BHe⁶⁺ at a bond length of 0.5, 3pπ state: a lower bound for an excited state, by cutting at its nodes

An electron moves around two fixed nuclei on the z axis: A, of charge 5, at z = −0.25, and B, of charge 2, at z = 0.25. The boron nucleus is A, not B. The electron's distances are a from A and b from B. In atomic units, without the constant Coulomb energy between A and B,
  H = −∇²/2 + V, with V = −5/a − 2/b.
Use the prolate spheroidal coordinates λ = 2(a + b) and μ = 2(a − b), and let p = λ² − μ², so that λ ≥ 1, −1 ≤ μ ≤ 1 and V = 12μ/p − 28λ/p. The eigenfunctions with angular momentum 1 about the axis can be taken to be (x + iy) times a function of λ times a function of μ. E is the energy of the one with one node in λ and no nodes in μ, named here by its united-atom limit. Numerically, E ≈ −2.54432 (computed). The task is to prove E ≥ −2.547 without a basis set.

With the factor x + iy taken out, 0.125p(H + 2.547) acts as the sum of
  L = −(λ² − 1)∂²/∂λ² − 4λ∂/∂λ + 0.318375λ² − 3.5λ and
  M = −(1 − μ²)∂²/∂μ² + 4μ∂/∂μ + 1.5μ − 0.318375μ².
Let F be L's eigenvalue with one node, and G be M's with no nodes. If −2.547 is replaced by a higher energy, F + G falls, because p > 0, and it vanishes at E. So the claim is that F + G ≥ 0. Numerically F ≈ 0.18601 and G ≈ −0.17858, so the two lower bounds can afford to lose 0.00743 between them.

To bound an eigenvalue with n nodes, cut the range at any n points. Vanishing there is n conditions, so by the min–max principle the eigenvalue is at least the lowest of the pieces' own lowest eigenvalues, for functions that vanish at the cuts. Nothing is lost if the cuts are at the true nodes. By Barta's inequality, a piece's lowest eigenvalue is at least the infimum of w = Lφ/φ, or Mφ/φ, for any smooth φ that is positive inside it. Take φ to be exp(−S) times a factor that vanishes at the cuts, with separate coefficients in S on each piece. Each round works on one variable, and first tries moving its cuts, if any are free to move. If there are none, or that wins back too little of the loss, it adds a term instead. The terms to try are drawn at random from a short list, with some constants sized from the computed mean of λ on its outermost piece. They are judged by the total over the pieces, since moving the cuts can share out a gain. Optimized values are only computed. The losses come from the printed numbers, as does the final percentage, which is rounded up.

A hydrogen-like 3p orbital with this energy has its radial node at r ≈ 0.886. At that distance from the axis in the midplane, λ = √(1 + 16r²), so first cut at λ = 3.7. With only λ in S, some piece has no bound (computed), so include ln(λ) too.
On 1 ≤ λ ≤ 3.7, with φ = (3.7 − λ) exp(−αλ − β ln(λ)),
  w = −β(λ² − 1)/λ² + 4β + (4α − 3.5)λ + 0.318375λ² − 2β(λ² − 1)/(λ(3.7 − λ)) − 2α(λ² − 1)/(3.7 − λ) + 4λ/(3.7 − λ) − (β/λ + α)²(λ² − 1).
The best choice is α ≈ 0.5807 and β ≈ −0.0143, for which inf w ≈ 0.57.
On λ ≥ 3.7, with φ = (λ − 3.7) exp(−αλ − β ln(λ)),
  w = −β(λ² − 1)/λ² + 4β + (4α − 3.5)λ + 0.318375λ² + 2β(λ² − 1)/(λ(λ − 3.7)) + 2α(λ² − 1)/(λ − 3.7) − 4λ/(λ − 3.7) − (β/λ + α)²(λ² − 1).
The best choice is α ≈ 0.538 and β ≈ 0.169, for which inf w ≈ −0.65.

μ needs no cut.
On −1 ≤ μ ≤ 1, with φ = exp(−αμ),
  w = −α²(1 − μ²) + (1.5 − 4α)μ − 0.318375μ².
The best choice is α ≈ 0.375, for which inf w ≈ −0.318.

Round 1. The bounds lose 0.84 on F and 0.14 on G, so work on F. The lowest piece is λ ≥ 3.7. A piece's level rises as it shrinks, so adjust the cut numerically, towards equal bounds. Rounded, the new cut is at λ = 3.944, and inf w on the pieces is 0.1770 and 0.1795.

Round 2. The bounds lose 0.0090 on F and 0.14 on G, so work on G. The best S is about 0.375μ, for which w is −0.28, −0.19, −0.14, −0.17 and −0.25 at μ = −0.9, −0.5, 0, 0.4 and 0.8. Try another term in S:
  term | inf w
  μ³ | −0.3184
  ln(2 − μ) | −0.1894
  ln(2 + μ) | −0.2044
Keep ln(2 − μ), so that S = αμ + β ln(2 − μ).

Round 3. The bounds lose 0.0090 on F and 0.011 on G, so work on G. The best S is about 0.4673μ + 0.18 ln(2 − μ), for which w is −0.184, −0.178, −0.187, −0.183 and −0.100 at μ = −0.9, −0.5, 0, 0.4 and 0.8. Try another term in S:
  term | inf w
  ln(1 + μ²) | −0.18937
  μ⁶ | −0.18576
  1/(2 − μ) | −0.18236
  μ⁴ | −0.18500
  ln(2 + μ) | −0.18130
Keep ln(2 + μ), so that S = αμ + β ln(2 − μ) + γ ln(2 + μ).

Round 4. The bounds lose 0.0090 on F and 0.0027 on G, so work on F. An attempt to move the cut gains little. The piece whose bound is furthest below its own computed level is 1 ≤ λ ≤ 3.944, where the best S is about 0.551λ − 0.051 ln(λ), for which w is 0.1836, 0.1841, 0.1776, 0.2091 and 0.5207 at λ = 1.1, 1.8, 2.5, 3.1 and 3.7. Try another term in S:
  term | inf w on each piece
  1/λ | 0.18578, 0.18559
  λ² | 0.18282, 0.17951
  λ³ | 0.18155, 0.17951
  1/(10 + λ) | 0.18399, 0.18516
  ln(1 + λ) | 0.18576, 0.18527
On the unbounded piece, λ² or λ³ would send w to −∞, so neither is ever used there, and the last entry in such a row is just the old bound.
Keep 1/λ, which has the highest total, so that S = αλ + β ln(λ) + γ/λ.

The bounds are now about 0.18559 and −0.18130, whose sum is safely positive. So it is enough to prove F ≥ 0.183 and G ≥ −0.183. On each piece, try subsets of the terms, and keep the fewest that leave room for rounding. Round their coefficients one at a time, optimizing the rest again. With these rounded coefficients, each piece's inequality is one for a polynomial on an interval, and is proved by Bernstein subdivision:
  1 ≤ λ ≤ 3.944: φ = (3.944 − λ) exp(−S) with S = 0.562λ − 0.088 ln(λ) − 0.03/λ gives w ≥ 0.183
  λ ≥ 3.944: φ = (λ − 3.944) exp(−S) with S = 0.5641λ − 0.1 ln(λ) − 0.05/λ gives w ≥ 0.183
  −1 ≤ μ ≤ 1: φ = exp(−S) with S = 0.409μ + 0.1 ln(2 − μ) + 0.04 ln(2 + μ) gives w ≥ −0.183
Hence F + G ≥ 0, and E ≥ −2.547, which is within 0.11% of the computed E.